Checking a proposed bound for the XY model on a graph of six sites and six bonds

Each site has a spin ½ with Pauli matrices X, Y, Z, and a string is a product of these. A bound on the lowest eigenvalue E₀ is claimed by adding the numbered lines. Is the proof sound, and is the claim true?
  (a) H = X₁X₂ + X₂X₃ + X₂X₄ + X₃X₅ + X₄X₅ + X₅X₆ + Y₁Y₂ + Y₂Y₃ + Y₂Y₄ + Y₃Y₅ + Y₄Y₅ + Y₅Y₆
    (1) X₁X₂ + Y₂Y₃ ≥ −√2, as these anticommute
    (2) Y₁Y₂ + X₂X₃ ≥ −√2, as these anticommute
    (3) X₂X₄ + Y₄Y₅ ≥ −√2, as these anticommute
    (4) Y₂Y₄ + X₄X₅ ≥ −√2, as these anticommute
    (5) X₃X₅ + Y₅Y₆ ≥ −√2, as these anticommute
    (6) Y₃Y₅ + X₅X₆ ≥ −√2, as these anticommute
    Claim: E₀ ≥ −6√2
  (b) H = X₁X₂ − X₂X₃ − X₂X₄ − X₃X₅ − X₄X₅ + X₅X₆ + 3Y₁Y₂ + Y₂Y₃ + Y₂Y₄ + Y₃Y₅ + Y₄Y₅ + 3Y₅Y₆
    (1) X₁X₂ + Y₂Y₃ ≥ −1, as when one string is ±1 the rest have mean 0
    (2) 3Y₁Y₂ − X₂X₃ ≥ −√10, as these anticommute
    (3) −X₂X₄ + Y₄Y₅ ≥ −√2, as these anticommute
    (4) Y₂Y₄ − X₄X₅ ≥ −1, as when one string is ±1 the rest have mean 0
    (5) −X₃X₅ + 3Y₅Y₆ ≥ −3, as when one string is ±1 the rest have mean 0
    (6) Y₃Y₅ + X₅X₆ ≥ −1, as when one string is ±1 the rest have mean 0
    Claim: E₀ ≥ −6 − √2 − √10
  (c) H = 2X₁X₂ + 2X₂X₃ + 2X₂X₄ + 2X₃X₅ + 2X₄X₅ + 2X₅X₆ + 3Y₁Y₂ + 2Y₂Y₃ + 2Y₂Y₄ + 2Y₃Y₅ + 2Y₄Y₅ + 3Y₅Y₆
    (1) 2X₁X₂ + 2Y₂Y₃ ≥ −2√2, as these anticommute
    (2) 3Y₁Y₂ + 2X₂X₃ ≥ −√13, as these anticommute
    (3) 2X₂X₄ + 2Y₄Y₅ ≥ −2, as when one string is ±1 the rest have mean 0
    (4) 2Y₂Y₄ + 2X₄X₅ ≥ −2, as when one string is ±1 the rest have mean 0
    (5) 2X₃X₅ + 3Y₅Y₆ ≥ −3, as when one string is ±1 the rest have mean 0
    (6) 2Y₃Y₅ + 2X₅X₆ ≥ −2, as when one string is ±1 the rest have mean 0
    Claim: E₀ ≥ −9 − 2√2 − √13

Proved bounds are rounded outwards (lower ones down, upper ones up). Percentages come from the rounded numbers as printed.

(a) Line by line:
(1) (X₁X₂ + Y₂Y₃)² = 2, so the minimum is −√2.
(2) (Y₁Y₂ + X₂X₃)² = 2, so the minimum is −√2.
(3) (X₂X₄ + Y₄Y₅)² = 2, so the minimum is −√2.
(4) (Y₂Y₄ + X₄X₅)² = 2, so the minimum is −√2.
(5) (X₃X₅ + Y₅Y₆)² = 2, so the minimum is −√2.
(6) (Y₃Y₅ + X₅X₆)² = 2, so the minimum is −√2.
The left sides add up to H. So the proof is sound, and E₀ ≥ −6√2 ≥ −8.4853.

For an upper bound, take these blocks side by side (unnormalized, with Z = 1 on ↑):
  2|↑↑↑⟩ − 4|↑↑↓⟩ + 5|↑↓↑⟩ − 4|↑↓↓⟩ − 4|↓↑↑⟩ + 5|↓↑↓⟩ − 4|↓↓↑⟩ + 2|↓↓↓⟩ on sites 1, 2 and 3, with ⟨X₂⟩ = 52/61, ⟨Y₂⟩ = ⟨Y₃⟩ = 0, ⟨X₃⟩ = ⟨X₁X₂⟩ = ⟨X₂X₃⟩ = −56/61, ⟨Y₁Y₂⟩ = ⟨Y₂Y₃⟩ = −24/61
  2|↑↑↑⟩ − 4|↑↑↓⟩ + 5|↑↓↑⟩ − 4|↑↓↓⟩ − 4|↓↑↑⟩ + 5|↓↑↓⟩ − 4|↓↓↑⟩ + 2|↓↓↓⟩ on sites 4, 5 and 6, with ⟨X₄⟩ = ⟨X₄X₅⟩ = ⟨X₅X₆⟩ = −56/61, ⟨Y₄⟩ = ⟨Y₅⟩ = 0, ⟨X₅⟩ = 52/61, ⟨Y₄Y₅⟩ = ⟨Y₅Y₆⟩ = −24/61
A term's mean is the product of its parts' means in the blocks. This gives ⟨H⟩ = −56/61 − 56/61 + (52/61)·(−56/61) + (−56/61)·(52/61) − 56/61 − 56/61 − 24/61 − 24/61 − 24/61 − 24/61 ≤ −6.8110.

Hence −8.4853 ≤ E₀ ≤ −6.8110, a gap of 25% of the trial energy's depth below the spectrum's mean (at 0). Numerically (uncertified) E₀ ≈ −7.6212, so the lower bound has 52% of the slack.

(b) Line by line:
(1) (X₁X₂ + Y₂Y₃)² = 2, so the minimum is −√2, not −1. It is reached where no one string is ±1.
(2) (3Y₁Y₂ − X₂X₃)² = 10, so the minimum is −√10.
(3) (−X₂X₄ + Y₄Y₅)² = 2, so the minimum is −√2.
(4) (Y₂Y₄ − X₄X₅)² = 2, so the minimum is −√2, not −1. It is reached where no one string is ±1.
(5) (−X₃X₅ + 3Y₅Y₆)² = 10, so the minimum is −√10, not −3. It is reached where no one string is ±1.
(6) (Y₃Y₅ + X₅X₆)² = 2, so the minimum is −√2, not −1. It is reached where no one string is ±1.
The left sides add up to H. With lines (1), (4), (5) and (6) corrected, the argument proves only E₀ ≥ −√2 − √10 − √2 − √2 − √10 − √2 = −4√2 − 2√10 ≥ −11.9815, against the claimed −6 − √2 − √10 ≈ −10.5765.

For an upper bound, start from the uniform mixture with Y₁Y₂ = Y₂Y₃ = Y₃Y₅ = Y₄Y₅ = Y₅Y₆ = −1. With c = cos θ and s = sin θ, U = exp(iθG/2) has U†PU = cP + i·sPG if P anticommutes with G. Apply U in turn for
  G = Y₄Z₅X₆, c₁ = 15/17, s₁ = 8/17
  G = X₁Z₂Y₃, c₂ = 15/17, s₂ = 8/17
  G = X₃Z₅Y₆, c₃ = 40/41, s₃ = −9/41
  G = Y₁Z₂X₄, c₄ = 40/41, s₄ = −9/41
Only products of the fixed strings have nonzero means in the starting state, so ⟨X₁X₂⟩ = −s₂ = −8/17, ⟨X₂X₃⟩ = ⟨X₄X₅⟩ = 0, ⟨X₂X₄⟩ = −s₄ = 9/41, ⟨X₃X₅⟩ = −s₃ = 9/41, ⟨X₅X₆⟩ = −s₁ = −8/17, ⟨Y₁Y₂⟩ = −c₄ = −40/41, ⟨Y₂Y₃⟩ = −c₂c₃c₄ = −24000/28577, ⟨Y₂Y₄⟩ = −c₂ = −15/17, ⟨Y₃Y₅⟩ = −c₁ = −15/17, ⟨Y₄Y₅⟩ = −c₁c₃c₄ = −24000/28577, ⟨Y₅Y₆⟩ = −c₃ = −40/41. This gives ⟨H⟩ = −8/17 − 9/41 − 9/41 − 8/17 + 3·(−40/41) − 24000/28577 − 15/17 − 15/17 − 24000/28577 + 3·(−40/41) ≤ −10.6782. That is below the claimed bound, so the claim is false.

Hence −11.9815 ≤ E₀ ≤ −10.6782, a gap of 12% of the trial energy's depth below the spectrum's mean (at 0). Numerically E₀ ≈ −11.0474, so the lower bound has 72% of the slack.

(c) Line by line:
(1) (2X₁X₂ + 2Y₂Y₃)² = 8, so the minimum is −2√2.
(2) (3Y₁Y₂ + 2X₂X₃)² = 13, so the minimum is −√13.
(3) (2X₂X₄ + 2Y₄Y₅)² = 8, so the minimum is −2√2, not −2. It is reached where no one string is ±1.
(4) (2Y₂Y₄ + 2X₄X₅)² = 8, so the minimum is −2√2, not −2. It is reached where no one string is ±1.
(5) (2X₃X₅ + 3Y₅Y₆)² = 13, so the minimum is −√13, not −3. It is reached where no one string is ±1.
(6) (2Y₃Y₅ + 2X₅X₆)² = 8, so the minimum is −2√2, not −2. It is reached where no one string is ±1.
The left sides add up to H. With lines (3), (4), (5) and (6) corrected, the argument proves only E₀ ≥ −2√2 − √13 − 2√2 − 2√2 − √13 − 2√2 = −8√2 − 2√13 ≥ −18.5249, against the claimed −9 − 2√2 − √13 ≈ −15.4340.

For an upper bound, take these blocks side by side:
  −3i|↑↑↑⟩ − 5|↑↑↓⟩ + 7|↑↓↑⟩ − 6i|↑↓↓⟩ − 6|↓↑↑⟩ + 7i|↓↑↓⟩ − 5i|↓↓↑⟩ − 3|↓↓↓⟩ on sites 1, 2 and 3, with ⟨X₂⟩ = ⟨X₃⟩ = 0, ⟨Y₂⟩ = 6/7, ⟨Y₃⟩ = ⟨Y₁Y₂⟩ = −114/119, ⟨X₁X₂⟩ = −54/119, ⟨X₂X₃⟩ = −2/7, ⟨Y₂Y₃⟩ = −106/119
  −3i|↑↑↑⟩ − 6|↑↑↓⟩ + 7|↑↓↑⟩ − 5i|↑↓↓⟩ − 5|↓↑↑⟩ + 7i|↓↑↓⟩ − 6i|↓↓↑⟩ − 3|↓↓↓⟩ on sites 4, 5 and 6, with ⟨X₄⟩ = ⟨X₅⟩ = 0, ⟨Y₄⟩ = ⟨Y₅Y₆⟩ = −114/119, ⟨Y₅⟩ = 6/7, ⟨X₄X₅⟩ = −2/7, ⟨Y₄Y₅⟩ = −106/119, ⟨X₅X₆⟩ = −54/119
This gives ⟨H⟩ = 2·(−54/119) + 2·(−2/7) + 2·(−2/7) + 2·(−54/119) + 3·(−114/119) + 2·(−106/119) + 2·(6/7)·(−114/119) + 2·(−114/119)·(6/7) + 2·(−106/119) + 3·(−114/119) ≤ −15.5534. That is below the claimed bound, so the claim is false.

Hence −18.5249 ≤ E₀ ≤ −15.5534, a gap of 19% of the trial energy's depth below the spectrum's mean (at 0). Numerically E₀ ≈ −16.7755, so the lower bound has 59% of the slack.